A characteristic polynomial for the Bose–Hubbard model on a square

The bonds ⟨ij⟩ are 1–2, 1–4, 2–3, 3–4. N bosons have H = −Σ t(bᵢ†bⱼ + bⱼ†bᵢ) + Σ U nᵢ(nᵢ − 1)/2. Enclose the lowest eigenvalue E₀ for
  (a) N = 3; t = 1; U = −1
  (b) N = 3; t = 1; U = 4
  (c) N = 3; t = 1; U = 2
  (d) N = 3; t = 1; U = 20

Bounds are rounded outwards (lower ones down, upper ones up). Percentages come from the rounded numbers as printed.

(a) Use the symmetric wavefunction ψ of the N positions, labelled by the sites' occupations. A hop from a site with n bosons then carries a factor n. No off-diagonal element is positive, so by Perron–Frobenius some ground state is nonnegative and has every symmetry. Up to the site permutations (1 2 3 4) and (1 3), the amplitudes (with their weights) are ψ₁ on 3000 (4), ψ₂ on 2100 (24), ψ₃ on 2010 (12), ψ₄ on 1110 (24). The weight w counts the configurations that share an amplitude, times N!/Π nᵢ!. H is symmetric for the squared norm Σ wψ², and ⟨H⟩ = Σ wψ(Hψ)/Σ wψ². On the amplitudes, H acts as
  (Hψ)₁ = −3ψ₁ − 6ψ₂
  (Hψ)₂ = −ψ₁ − 3ψ₂ − ψ₃ − 2ψ₄
  (Hψ)₃ = −2ψ₂ − ψ₃ − 4ψ₄
  (Hψ)₄ = −2ψ₂ − 2ψ₃ − 2ψ₄
The sums of the principal minors, size by size, are −3 − 3 − 1 − 2 = −9; 3 + 3 + 6 + 1 + 2 − 6 = 9; 3 + 6 + 18 + 10 = 37; 6. So q(x) = det(x − H) = x⁴ + 9x³ + 9x² − 37x + 6.

Expand about a whole number just below the spectrum: q(−7 + u) = u⁴ − 19u³ + 114u² − 212u + 20. The roots u are real because H is Hermitian, and positive because the signs alternate. With cₖ the coefficient of uᵏ, Σ 1/u = −c₁/c₀ and Σ 1/u² = (c₁² − 2c₀c₂)/c₀², and each sum exceeds the term of the lowest root. Σ 1/u = 53/5 gives E₀ ≥ −6.9057 (Newton's step), and Σ 1/u² = (212² − 2·20·114)/20² gives E₀ ≥ −7 + 20/√40384 ≥ −6.9005. The quotient of the sums is a weighted mean of the roots, so E₀ ≤ −7 + 212·20/40384 ≤ −6.8950. The trial state ψ = (11, 7, 6, 5) has Hψ = (−75, −48, −40, −36) and ⟨H⟩ = (−3300 − 8064 − 2880 − 4320)/(484 + 1176 + 432 + 600) = −4641/673 ≤ −6.8959.

Hence −6.9005 ≤ E₀ ≤ −6.8959, a gap of 0.12% of the trial energy's depth below the best unsymmetrized configuration (at −3). Numerically (uncertified) E₀ ≈ −6.90042, so the upper bound has 98% of the slack.

(b) Now
  (Hψ)₁ = 12ψ₁ − 6ψ₂
  (Hψ)₂ = −ψ₁ + 2ψ₂ − ψ₃ − 2ψ₄
  (Hψ)₃ = −2ψ₂ + 4ψ₃ − 4ψ₄
  (Hψ)₄ = −2ψ₂ − 2ψ₃ − 2ψ₄
The minors add to 12 + 2 + 4 − 2 = 16; 18 + 48 − 24 + 6 − 8 − 16 = 24; 48 − 84 − 192 − 60 = −288; −624. So q(x) = x⁴ − 16x³ + 24x² + 288x − 624.

Now q(−5 + u) = u⁴ − 36u³ + 414u² − 1652u + 1161. Σ 1/u = 1652/1161 gives E₀ ≥ −4.2973, and Σ 1/u² = (1652² − 2·1161·414)/1161² gives E₀ ≥ −5 + 1161/√1767796 ≥ −4.1268. Their quotient gives E₀ ≤ −5 + 1652·1161/1767796 ≤ −3.9150. The trial state ψ = (1, 3, 4, 7) has Hψ = (−6, −13, −18, −28) and ⟨H⟩ = (−24 − 936 − 864 − 4704)/(4 + 216 + 192 + 1176) = −1632/397 ≤ −4.1108.

Hence −4.1268 ≤ E₀ ≤ −4.1108, a gap of 0.39% of the trial energy's depth below the best unsymmetrized configuration (at 0). Numerically E₀ ≈ −4.1161, so the lower bound has 67% of the slack.

(c) Now
  (Hψ)₁ = 6ψ₁ − 6ψ₂
  (Hψ)₂ = −ψ₁ − ψ₃ − 2ψ₄
  (Hψ)₃ = −2ψ₂ + 2ψ₃ − 4ψ₄
  (Hψ)₄ = −2ψ₂ − 2ψ₃ − 2ψ₄
The minors add to 6 + 2 − 2 = 6; −6 + 12 − 12 − 2 − 4 − 12 = −24; −24 − 12 − 72 − 20 = −128; −48. So q(x) = x⁴ − 6x³ − 24x² + 128x − 48.

Now q(−5 + u) = u⁴ − 26u³ + 216u² − 582u + 87. Σ 1/u = 194/29 gives E₀ ≥ −4.8506, and Σ 1/u² = (582² − 2·87·216)/87² gives E₀ ≥ −5 + 87/√301140 ≥ −4.8415. Their quotient gives E₀ ≤ −5 + 582·87/301140 ≤ −4.8318. The trial state ψ = (3, 5, 6, 8) has Hψ = (−12, −25, −30, −38) and ⟨H⟩ = (−144 − 3000 − 2160 − 7296)/(36 + 600 + 432 + 1536) = −150/31 ≤ −4.8387.

Hence −4.8415 ≤ E₀ ≤ −4.8387, a gap of 0.058% of the trial energy's depth below the best unsymmetrized configuration (at 0). Numerically E₀ ≈ −4.84135, so the upper bound has 95% of the slack.

(d) Now
  (Hψ)₁ = 60ψ₁ − 6ψ₂
  (Hψ)₂ = −ψ₁ + 18ψ₂ − ψ₃ − 2ψ₄
  (Hψ)₃ = −2ψ₂ + 20ψ₃ − 4ψ₄
  (Hψ)₄ = −2ψ₂ − 2ψ₃ − 2ψ₄
The minors add to 60 + 18 + 20 − 2 = 96; 1074 + 1200 − 120 + 358 − 40 − 48 = 2424; 21360 − 2388 − 2880 − 956 = 15136; −57072. So q(x) = x⁴ − 96x³ + 2424x² − 15136x − 57072.

Now q(−3 + u) = u⁴ − 108u³ + 3342u² − 32380u + 12825. Σ 1/u = 6476/2565 gives E₀ ≥ −2.6040, and Σ 1/u² = (32380² − 2·12825·3342)/12825² gives E₀ ≥ −3 + 12825/√962742100 ≥ −2.5867. Their quotient gives E₀ ≤ −3 + 32380·12825/962742100 ≤ −2.5686. The trial state ψ = (0, 1, 2, 10) has Hψ = (−6, −4, −2, −26) and ⟨H⟩ = (−96 − 48 − 6240)/(24 + 48 + 2400) = −266/103 ≤ −2.5825.

Hence −2.5867 ≤ E₀ ≤ −2.5825, a gap of 0.16% of the trial energy's depth below the best unsymmetrized configuration (at 0). Numerically E₀ ≈ −2.58651, so the upper bound has 95% of the slack.